A moment hierarchy for Ni₃₀ as an elongated pentagonal gyrobicupola

All 30 sites are Ni²⁺ (s = 1). H = Σ J Sᵢ·Sⱼ over 60 bonds (model values, cm⁻¹):
J = 12 on the path 1–2–…–10, the path 11–12–…–20, the path 21–22–…–25, the path 26–27–…–30, 1–10, 1–11, 1–21, 2–12, 2–21, 3–13, 3–22, 4–14, 4–22, 5–15, 5–23, 6–16, 6–23, 7–17, 7–24, 8–18, 8–24, 9–19, 9–25, 10–20, 10–25, 11–20, 11–30, 12–26, 13–26, 14–27, 15–27, 16–28, 17–28, 18–29, 19–29, 20–30, 21–25, 26–30
It has 2.1×10¹⁴ states and 20 site symmetries. Enclose its ground-state energy E₀.

Bounds are rounded outwards (lower ones down, upper ones up). Gaps and percentages come from the printed bounds.

Luttinger–Tisza. As a matrix, J + diag(μ) ⪰ 0 for μ = 36.1 on {1…20} and 28.9 on {21…30}. Then H + ½Σ μSᵢ² is a sum of squares, and E₀ ≥ −½Σ μ s(s+1) = −½(20×36.1×2 + 10×28.9×2) ≥ −1011.00. With s² instead, unentangled states have ⟨H⟩ ≥ −505.50.

Or split H into solvable pieces and their symmetry images, and add up the minima. S(A) sums the spins on the sites A:
  6 S₁·S(2,10,11,21) ≥ −6×1×(4 + 1) = −30 [20 images]
  6 S₂₁·S(1,2,22,25) ≥ −6×1×(4 + 1) = −30 [10 images]
Pairs in several pieces get their full J: 2×6 = 12 on 1–2, 1–10, 1–11, 1–21, 21–22 (and pairs equivalent by symmetry). So E₀ ≥ −20×30 − 10×30 = −900. Luttinger–Tisza's optimum would make 6 S₁·S(2,10,11,21) ≈ −36.0, below its minimum.

Singlets on 1–21, 2–12, 3–22, 4–14, 5–23, 6–16, 7–24, 8–18, 9–25, 10–20, 11–30, 13–26, 15–27, 17–28, 19–29 give E₀ ≤ −15×24 = −360.

Matrix-product states of spin 0 keeping 10, 30, 100 and 300 multiplets (140 s) certify E₀ ≤ −605.45, −631.75, −647.36 and −652.20. From below, minimize ⟨H⟩ over moments that obey ⟨O†O⟩ ≥ 0 for O in a growing span of operators, and two commutator conditions that any ground state meets. Quadratics are Sᵢ·Sⱼ, Sᵢ×Sⱼ and the symmetric traceless tensors SᵢᵃSⱼᵇ (also with i = j). Gaps are relative to the best trial energy, −652.20:
  the identity and the 30 spins, which is Luttinger–Tisza with the best μ (30 moments, <0.1 s): E₀ ≥ −1008.18, gap 55%
  + quadratics on the 60 bonds (443 moments, 0.5 s): E₀ ≥ −697.55, gap 7.0%
  + quadratics on 170 pairs within distance 2 (2113 moments, 15 s): E₀ ≥ −690.98, gap 5.9%
  + ⟨[H, Sᵢ·Sⱼ×Sₖ]⟩ = 0 on connected sites (2113 moments, 13 s): no gain at this precision
  + ⟨[O†, [H, O]]⟩ ≥ 0 on bonds (2113 moments, 13 s): E₀ ≥ −690.52, gap 5.9%
So −23.018 ≤ E₀/30 ≤ −21.740. Entanglement gains at least −505.5 + 652.2 = 146.7 cm⁻¹, and the enclosure's width, 38.32, is 26% of that.

The quadratics gain 317.2 in reaching −690.98. That bound falls to −718.99 (9% of the gain lost) without Sᵢ·Sⱼ, falls to −864.30 (55% of the gain lost) without Sᵢ×Sⱼ and barely changes without the tensors.

Uncertified mean ⟨Sᵢ·Sⱼ⟩ in the last relaxation (trial state in brackets), for 140 of the 435 pairs:
  distance 1: −0.818 (−0.892) on 10 pairs like 1–2, −1.252 (−1.249) on 10 pairs like 1–10, −1.252 (−1.245) on 10 pairs like 1–11, −0.622 (−0.436) on 20 pairs like 1–21, −1.189 (−1.177) on 10 pairs like 21–22
  distance 2: 0.489 (0.559) on 20 pairs like 1–3, 0.763 (0.793) on 20 pairs like 1–12
  distance 3: −0.590 (−0.531) on 10 pairs like 1–4
  distance 4: 0.588 (0.496) on 20 pairs like 1–5
  distance 5: −0.619 (−0.505) on 10 pairs like 1–15
The pieces' gap of 38% arises as the trial state's unrounded correlations give 6 S₁·S(2,10,11,21) ≈ −22.9 against −30 and 6 S₂₁·S(1,2,22,25) ≈ −19 against −30.

With ⟨H⟩ at most the trial energy, quadratics and commutators certify that in any ground state ⟨Sᵢ·Sⱼ⟩, averaged over the 20 pairs like 1–21, is in [−1.038, −0.174], out of [−2, 1]. Likewise S(S+1) ≤ 33.1, so the total spin is at most 5.